Relaxation rate of a facilitated spin chain with a softened constraint

In equilibrium the sites of an infinite chain independently hold 0 or 1, with probabilities 1/3 and 2/3. Site i is redrawn at rate 1 if all of {i + 1, i + 2, i + 3} are 1, and at rate 1/10 otherwise. Bound the generator's gap Δ.

All bounds are rounded outwards (lower ones down, upper ones up). The percentage width comes from the printed bounds, as does the percentage after “at least”, which is rounded down.

Minus the generator is H = Σhᵢ, where hᵢ = g(1 − average over site i), and the rate g depends on the context, which is written with a dot for that site. Comparison with independent sites gives Δ ≥ 1/10.

On 2 free sites (in parentheses) between fixed ones, the nonzero blocks of H are
(00,01,10,11)000 (and 5 more with this spectrum): [[4,−2,−2,0], [−1,3,0,−2], [−1,0,3,−2], [0,−1,−1,2]]/30, eigenvalues 0, 1/10 (×2), 1/5
(00,01,10,11)110: [[4,−2,−2,0], [−1,21,0,−20], [−1,0,3,−2], [0,−10,−1,11]]/30, characteristic polynomial x(10x − 1)(100x² − 120x + 17), eigenvalues 0, 1/10, (6 − √19)/10, (6 + √19)/10
(00,01,10,11)111: [[22,−20,−2,0], [−10,30,0,−20], [−1,0,21,−20], [0,−10,−10,20]]/30, eigenvalues 0, 1/2, 1, 8/5

On 3 free sites, the slowest blocks of H are
(000,001,010,011,100,101,110,111)000 (and 3 more with this spectrum): [[6,−2,−2,0,−2,0,0,0], [−1,5,0,−2,0,−2,0,0], [−1,0,5,−2,0,0,−2,0], [0,−1,−1,4,0,0,0,−2], [−1,0,0,0,5,−2,−2,0], [0,−1,0,0,−1,4,0,−2], [0,0,−1,0,−1,0,4,−2], [0,0,0,−1,0,−1,−1,3]]/30, eigenvalues 0, 1/10 (×3), 1/5 (×3), 3/10
(000,001,010,011,100,101,110,111)100 (and 1 more with this spectrum): [[6,−2,−2,0,−2,0,0,0], [−1,5,0,−2,0,−2,0,0], [−1,0,5,−2,0,0,−2,0], [0,−1,−1,22,0,0,0,−20], [−1,0,0,0,5,−2,−2,0], [0,−1,0,0,−1,4,0,−2], [0,0,−1,0,−1,0,4,−2], [0,0,0,−10,0,−1,−1,12]]/30, characteristic polynomial x(10x − 1)²(5x − 1)²(250x³ − 375x² + 125x − 11), eigenvalues 0, 1/10 (×2), 0.145, 1/5 (×2), 0.283, …

Upper bounds. A test function Σₓe^(ikx)uₓ gives Δ ≤ f/S, its Dirichlet form over its variance, per site. Below, [w] is 1 where the string w occurs and 0 elsewhere. For u = [10] at k = π, f sums probability × rate × |change|² over one direction of each move that contributes: 0(1→0)0 2/27 × 1/30 × 1; 1(1→0)0 4/27 × 1/30 × 4; 1(1→0)10 8/81 × 1/30 × 1; 1(1→0)110 16/243 × 1/30 × 1; 1(1→0)111 32/243 × 1/3 × 1. S is the Fourier sum of the covariances at all distances, and both come from unrounded values. The best few distinct bounds from each length of string, with k the best multiple of π/2 or π/3 for each u:
u | mean | covariance at distance 0, 1, … | k | S | f | Δ ≤
[0] | 1/3 | 2/9 | 0 | 2/9 | 11/135 | 11/30
[00] | 1/9 | 8/81, 2/81 | 0 | 4/27 | 16/405 | 4/15
[10] | 2/9 | 14/81, −4/81 | π | 22/81 | 29/405 | 29/110
[000] | 1/27 | 26/729, 8/729, 2/729 | 0 | 46/729 | 13/729 | 13/46
[010] | 2/27 | 50/729, −4/729, 8/729 | π | 74/729 | 101/3645 | 101/370
[1010] | 4/81 | 308/6561, −16/6561, 56/6561, −16/6561 | π | 484/6561 | 140/6561 | 35/121
[10110] | 8/243 | 0.0318, −64/59049, −64/59049, 224/59049, … | 2π/3 | 280/6561 | 0.0146 | 0.343
[110110] | 16/729 | 0.0215, −0.000482, −0.000482, 0.00277, … | 2π/3 | 0.02893 | 0.01074 | 0.372
Optimizing u on 2, 3, 7, 9 sites (2, 4, 64, 256 parameters, 0.7 s) gives Δ ≤ 0.262, 0.227, 0.182, 0.179.

Lower bounds. Let εₘ be the least nonzero level of m consecutive terms with the worst fixed boundary. Terms more than 3 apart commute, so their products are ≥ 0, and ‖h‖ ≤ 1. Squaring the block and adding its translates, as Knabe did, then gives Δ ≥ (mεₘ − 3²)/(m − 3), which no length below makes positive. More flexibly, a semidefinite program makes Σᵢⱼhᵢhⱼ/(m − |i − j|) − γΣhᵢ/m + Y⊗1 − 1⊗Y ≥ 0 on the block, where Y acts on the excited states of m − 1 terms, within each class of strings that they connect. Over all translates Y cancels and only distant products are missing, so H² ≥ γH and Δ ≥ γ.
m | largest matrix | εₘ ≥ | that boundary | unknowns in Y | γ | seconds
4 | 16 | 1/10 | …000 | 224 | fails (≈ −0.018) | 0.06
5 | 32 | 1/10 | …000 | 960 | 0.108 | 0.6
6 | 64 | 1/10 | …000 | 3968 | 0.155 | 15
7 | 128 | 0.099999 | …000 | – | not run | 0.09
8 | 256 | 0.099999 | …000 | – | not run | 0.4

What mattered at m = 5. Each version of that inequality is limited by a worst block state (uncertified), whose products at distance 0, 1, … add up to about the best γ, in units of its energy. With Y = 0 it has ≈0, 75, 2, 7, 16% of its energy on successive terms, whereas Y forces equal shares.
version | % of its energy in the leading contexts | products by distance | γ
Y = 0 | ·111: 69, ·110: 9, ·101: 6, ·100: 5, the rest: 11 | 0.725, −0.029, −0.230, −0.588, ≈0 | none
no products beyond distance 3 | ·111: 40, ·110: 14, ·101: 12, ·100: 12, the rest: 22 | 0.4575, −0.0494, −0.1680, −0.2073 | 0.0328
full | ·111: 39, ·110: 16, ·100: 13, ·101: 12, the rest: 20 | 0.451, −0.033, −0.145, −0.196, 0.032 | 0.108

So 0.155 ≤ Δ ≤ 0.179, a width of 13% of the upper bound. The level ε₈ ≤ 0.100001, with ≈0, ≈0, ≈0, ≈0, ≈0, 24, 35, 41% of its energy on successive terms (averaged over its degenerate states), lies at least 35% below Δ: the ends put it inside the bulk gap.